N-representability conditions beyond T1 and T2: 6 electrons in 6 orbitals of triplet cyanocarbene with its N–C2–C3 angle at 180°

Triplet cyanocarbene (C₂HN, SMILES N#C[CH], with its heavy atoms numbered from the left), with its N–C2–C3 angle set to 180°. It lies in the xy plane. Bond lengths in Å: N–C2 1.20; C2–C3 1.27. We keep 6 electrons in 6 atom-centred combinations of ROHF/cc-pVDZ orbitals of the triplet, and freeze the other 14. They are 1 = p(N), 2 = p(C2), 3 = pz(N), 4 = pz(C2), 5 = pz(C3), 6 = p(C3).

H = Σ h_pq E_pq + ½ Σ (pq|rs)(E_pq E_rs − δ_qr E_ps), where E_pq = a_p†a_q + b_p†b_q, and a and b annihilate up and down electrons. Our bounds are for this finite model, defined by these rounded integrals, with h_pq = h_qp, (pq|rs) = (qp|rs) = (rs|pq) and all others zero. Repulsion integrals under 2 were replaced by their mean field. All energies are in millihartree.
h11 = −2281, h22 = −2352, h33 = −2281, h44 = −2352, h55 = −1966, h66 = −1966, h12 = −160, h16 = 18, h26 = −145, h34 = −160, h35 = 18, h45 = −145
(11|11) = 726, (11|22) = 379, (11|33) = 652, (11|44) = 369, (11|55) = 206, (11|66) = 207, (22|22) = 654, (22|33) = 369, (22|44) = 585, (22|55) = 334, (22|66) = 344, (33|33) = 726, (33|44) = 379, (33|55) = 207, (33|66) = 206, (44|44) = 654, (44|55) = 344, (44|66) = 334, (55|55) = 598, (55|66) = 537, (66|66) = 598
(12|12) = 8, (13|13) = 37, (24|24) = 34, (26|26) = 6, (34|34) = 8, (45|45) = 6, (56|56) = 30
(11|12) = −8, (11|16) = 12, (11|26) = −13, (11|34) = −8, (11|35) = 10, (11|45) = −11, (22|12) = −10, (22|16) = −2, (22|26) = −6, (22|34) = −9, (22|45) = −5, (33|12) = −8, (33|16) = 10, (33|26) = −11, (33|34) = −8, (33|35) = 12, (33|45) = −13, (44|12) = −9, (44|26) = −5, (44|34) = −10, (44|35) = −2, (44|45) = −6, (55|12) = −10, (55|16) = 7, (55|26) = −2, (55|34) = −11, (55|35) = 8, (66|12) = −11, (66|16) = 8, (66|34) = −10, (66|35) = 7, (66|45) = −2
(12|16) = −2, (12|26) = −2, (12|34) = 5, (13|24) = 5, (24|56) = 5, (26|45) = 4, (34|35) = −2, (34|45) = −2

We want a narrow window on the energy E of the lowest triplet. What should we reach for if even the three-index conditions T1 and T2 aren't enough? The variational 2-RDM (two-electron reduced density matrix) lower bound, or bootstrap, is a semidefinite program. Its unknowns are the one- and two-body moments (expectation values), and it minimizes ⟨H⟩ under conditions that the true state meets. The moments that it finds, the minimizer, need not be those of any state. They can be taken real, and averaged over spin rotations and the changes of orbitals' signs that leave H unchanged. For an open shell, averaging over rotations makes the program smaller but the bound weaker. We start with the sum rules ⟨N⟩ = 6, ⟨E_pq N⟩ = 6⟨E_pq⟩ and ⟨S²⟩ = 2, and with ⟨O†O⟩ ≥ 0 for every O that removes two electrons (the P condition), adds two (Q) or moves one (G). Once we have added the three-index conditions, we set a target for the gap. At each step we try several further conditions, and keep the cheapest that meets the target, or else the cheapest that gains at least two thirds as much as the best.

For orbital 1, say, α1 = a1†a1, β1 = b1†b1, α1′ = 1 − α1, n1 = E11, q1 = n1 − 1, S1 is its spin, and s1 projects on single occupation. A configuration lists the number of electrons in each orbital. The upper bound comes from a trial state, here the lowest triplet eigenvector, at −8572.989. Its main configurations, with their weights rounded down, are 111111 30.8%, 112011 7.4%, 201111 7.4%, 021111 4.9%, 110211 4.9%, 121110 4.7%. Numbers are computed in floating point unless they are called proved. Proved bounds are rounded outwards. Unproved energies and gains can be off by 1 in their last digit, as we round them so that they add up. Working uses the printed numbers, an expectation value given without working uses the unrounded moments, and a 0 may be a small number rounded.

P, Q and G give −8593.174, which leaves a gap of 20.185. We show a few of the moments, rounded, in units of 10⁻⁴. We mostly pick ones that differ a lot from the trial state's, or that a test below depends on.
moment | meaning | trial state | minimizer
S2·S5 | spin correlation of p(C2) and pz(C3) | −400 | −203
S3·S4 | spin correlation of pz(N) and pz(C2) | −3156 | −3348
S4·S5 | spin correlation of pz(C2) and pz(C3) | −2145 | −2300
S4·S6 | spin correlation of pz(C2) and p(C3) | −400 | −203
E61 | an electron from p(N) to p(C3) | −79 | −200
E12E43 | electrons from p(C2) to p(N) and from pz(N) to pz(C2) | 6869 | 7168
E62E45 | electrons from p(C2) to p(C3) and from pz(C3) to pz(C2) | 4249 | 4794
Against the trial state, the minimizer changes the terms of H that move no electrons by −25.51. Among the others, it saves most on moving an electron from p(N) to p(C3) (−1.70), then an electron from pz(N) to pz(C3) (−1.70), then a pair from p(N) to pz(N) (−0.91).

Erdahl's T1 condition is ⟨O†O + OO†⟩ ≥ 0 for any sum O of products of three annihilators. The three-body terms cancel. T2 is like T1, but for products of a creator followed by two annihilators. The negative eigenvalues of the whole T1 matrix, over spin orbitals, add up to −3825 in those units, with most weight on products of the orbitals 126 (7%), 345 (7%), 125 (7%) and 346 (7%). Those of T2 add up to −11999, led by 1†12 (2%), 3†34 (2%), 2†12 (2%) and 4†34 (2%).

To find the numbered tests, we scan thousands of simple inequalities at the minimizer, and pick a few that it breaks, favouring short ones with a large estimated gain.

(1) This tests the amplitude for moving two electrons from p(C2) and pz(N) to p(N) and pz(C2) with the T1 operators u = b1a4a5, v = b2a3a5 and w = a3a4b6, writing (u,v) for ⟨u†v + vu†⟩.
(u,u) = ⟨β1α4α5 + β1′α4′α5′⟩ = ⟨1 − β1 − α4 − α5 + β1α4 + β1α5 + α4α5⟩ = 10000 − 5281 − 4906 − 4814 + 2853 + 2340 + 1222 = 1414
(v,v) = ⟨β2α3α5 + β2′α3′α5′⟩ = ⟨1 − β2 − α3 − α5 + β2α3 + β2α5 + α3α5⟩ = 10000 − 4906 − 5281 − 4814 + 2853 + 2523 + 2834 = 3209
(w,w) = ⟨α3α4β6 + α3′α4′β6′⟩ = ⟨1 − α3 − α4 − β6 + α3α4 + α3β6 + α4β6⟩ = 10000 − 5281 − 4906 − 4814 + 918 + 2340 + 2523 = 780
(u,v) = ⟨a4†b1†b2a3⟩ = 1857
(u,w) = ⟨−a3†b6†b1a5⟩ = 286
(v,w) = ⟨a4†b6†b2a5⟩ = 1264
For O = u − v + w, (O,O) = 1414 + 3209 + 780 − 2(1857) + 2(286) − 2(1264) = −267, which is impossible. The trial state gives 145.

(2) X = α3 + α4 + α5 − 1 takes integer values, so X(X − 1) ≥ 0.
⟨½X(X − 1)⟩ = ⟨1 − α3 − α4 − α5 + α3α4 + α3α5 + α4α5⟩ = 10000 − 5281 − 4906 − 4814 + 918 + 2834 + 1222 = −27, which is impossible. The trial state gives 13.8.

T2′ extends T2 by letting each of its two squares add its own single annihilators, on any of the same orbitals, to O.
Adding all of T1, which costs 2695, leaves 11.050. Adding all of T2′ as well, which costs 30201, leaves 2.686.

Step 1. Together they give −8575.675, which leaves a gap of 2.686. We set a target of 0.2.
moment | meaning | trial state | minimizer
s2 | p(C2) singly occupied | 5985 | 6038
s4 | pz(C2) singly occupied | 5985 | 6038
S2·S4 | spin correlation of p(C2) and pz(C2) | 239 | 255
E54 | an electron from pz(C2) to pz(C3) | 5727 | 5731
E62 | an electron from p(C2) to p(C3) | 5727 | 5731
Against the trial state, the minimizer changes the terms of H that move no electrons by −5.81. Among the others, it saves most on moving an electron from p(C2) to p(C3) (−0.19), then an electron from pz(C2) to pz(C3) (−0.19), then two electrons from p(N) and pz(N) to p(C2) and pz(C2) (−0.13).

We can ask that a few orbitals have a positive reduced density matrix, with only the electron numbers and spins that the other orbitals can complete. Its higher moments are new unknowns, shared with any other condition on those orbitals. Three-positivity is ⟨O†O⟩ ≥ 0 for every O with terms of degree one and three, with the three-body moments as new unknowns.
A condition's cost is its number of Lagrange multipliers: one for an equation or inequality, and r(r + 1)/2 for each spin block with r rows, which makes 2034 for P, Q and G. Its least eigenvalue is that of its matrix at the current minimizer, in the moments' units, with a row for each distinct product of operators. Its gain is the rise in the bound when we add it and solve again. A density matrix has a row for each allowed state. Higher moments are chosen to make the least eigenvalue as large as possible, even where kept conditions share them.
To search for good orbitals for a type and size of condition, we find its least eigenvalue on up to 20 sets, and try those where it is lowest.
condition | cost | least eigenvalue | gain
density matrix of {1,2,3} | 103 | −0.13 | 0.008
density matrix of {1,2,3,4} | 813 | −0.27 | 0.932
density matrix of {1,2,5,6} | 813 | −0.25 | 0.174
density matrix of {2,4,5,6} | 813 | −0.29 | 0.638
density matrices of all triples | 2060 | −0.17 | 0.023
three-positivity on {1,2,5,6} | 5732 | −1.6 | 0.019
three-positivity on {1,2,3,4,5} | 21330 | −4.7 | 0.588
three-positivity on {1,2,3,4,6} | 21330 | −4.7 | 0.588
We keep the density matrix of {1,2,3,4}, and the gap falls to 1.754.

Step 2.
moment | meaning | trial state | minimizer
q1q3 | excess electrons in p(N) times excess electrons in pz(N) | −785 | −824
q5q6 | excess electrons in pz(C3) times excess electrons in p(C3) | −449 | −493
S1·S3 | spin correlation of p(N) and pz(N) | 733 | 720
E53 | an electron from pz(N) to pz(C3) | −79 | −91
E61 | an electron from p(N) to p(C3) | −79 | −91

The Brillouin conditions are ⟨[H, E_pq]⟩ = 0, which holds in any eigenstate.
condition | cost | least eigenvalue | gain
Brillouin conditions | 15 | – | 0.001
density matrix of {2,5,6} | 103 | 0.22 | 0.000
density matrix of {1,2,5,6} | 813 | −0.19 | 0.211
density matrix of {2,4,5,6} | 813 | −0.20 | 0.739
density matrix of {3,4,5,6} | 813 | −0.19 | 0.211
three-positivity on {1,2,5,6} | 5732 | −0.51 | 0.004
three-positivity on {1,2,4,5,6} | 21330 | −3.1 | 0.429
three-positivity on {2,3,4,5,6} | 21330 | −3.1 | 0.429
We keep the density matrix of {2,4,5,6}, and the gap falls to 1.015.

Step 3.
moment | meaning | trial state | minimizer
S1·S5 | spin correlation of p(N) and pz(C3) | 872 | 895
S3·S6 | spin correlation of pz(N) and p(C3) | 872 | 895
S5·S6 | spin correlation of pz(C3) and p(C3) | 1278 | 1254
E53 | an electron from pz(N) to pz(C3) | −79 | −105
E61 | an electron from p(N) to p(C3) | −79 | −105

condition | cost | least eigenvalue | gain
density matrix of {3,4,5} | 103 | 0.26 | 0.000
density matrix of {1,2,3,6} | 813 | −0.04 | 0.064
density matrix of {1,2,5,6} | 813 | −0.06 | 0.127
density matrix of {3,4,5,6} | 813 | −0.06 | 0.127
three-positivity on {1,3,4,5} | 5732 | 0.45 | 0.000
three-positivity on {1,2,3,4,5} | 21330 | −1.2 | 0.331
three-positivity on {1,2,3,4,6} | 21330 | −1.2 | 0.331
three-positivity on {1,2,4,5,6} | 21330 | −1.0 | 0.341
We keep three-positivity on {1,2,4,5,6}, and the gap falls to 0.674.

Step 4.
moment | meaning | trial state | minimizer
S1·S5 | spin correlation of p(N) and pz(C3) | 872 | 893
S3·S6 | spin correlation of pz(N) and p(C3) | 872 | 894
S5·S6 | spin correlation of pz(C3) and p(C3) | 1278 | 1261
E53 | an electron from pz(N) to pz(C3) | −79 | −105
E61 | an electron from p(N) to p(C3) | −79 | −86
Against the trial state, the minimizer changes the terms of H that move no electrons by −0.90. Among the others, it saves most on moving an electron from pz(N) to pz(C3) (−0.27), then an electron from p(N) to p(C3) (−0.09).

condition | cost | least eigenvalue | gain
density matrix of {3,4,5} | 103 | 0.26 | 0.000
density matrix of {1,3,4,5} | 813 | −0.03 | 0.085
density matrix of {2,3,4,5} | 813 | −0.02 | 0.139
density matrix of {3,4,5,6} | 813 | −0.04 | 0.070
three-positivity on {1,3,4,5} | 5732 | 0.54 | 0.001
three-positivity on {1,2,3,4,5} | 21330 | −0.67 | 0.121
three-positivity on {1,2,3,4,6} | 21330 | 0.21 | 0.042
three-positivity on {2,3,4,5,6} | 21330 | −0.68 | 0.089
The last addition has cut the gain of three-positivity on {1,2,3,4,6} from 0.331 to 0.042. We keep the density matrix of {2,3,4,5}, and the gap falls to 0.535.

We stop here, at our limit of four steps.

These four additions cost 23769, and fall short of the target. Leaving out each addition in turn would lose 1.077, 0.676, 0.099 and 0.139. With our additions but without T2′, the gap would be 1.768. For the member of the multiplet with Sz = S, which S₊ annihilates, instead of the average over rotations, P, Q, G, T1 and T2′ alone would leave 0.746.

For the conditions that we kept, the Lagrange multipliers write H as a constant plus terms with nonnegative expectation values (a sum-of-squares certificate, too long to print). Rounding them and the trial state, checking in exact arithmetic and rounding the result outwards proves −8573.524 ≤ E ≤ −8572.988.
Evaluating the certificate in the trial state shows where the remaining gap is, rounded so as to add up: 0.074 in all of T1, 0.239 in all of T2′, 0.042 in the density matrix of {1,2,3,4}, 0.030 in the density matrix of {2,4,5,6}, 0.124 in three-positivity on {1,2,4,5,6} and 0.026 in the density matrix of {2,3,4,5}. The other conditions have under 0.001 each.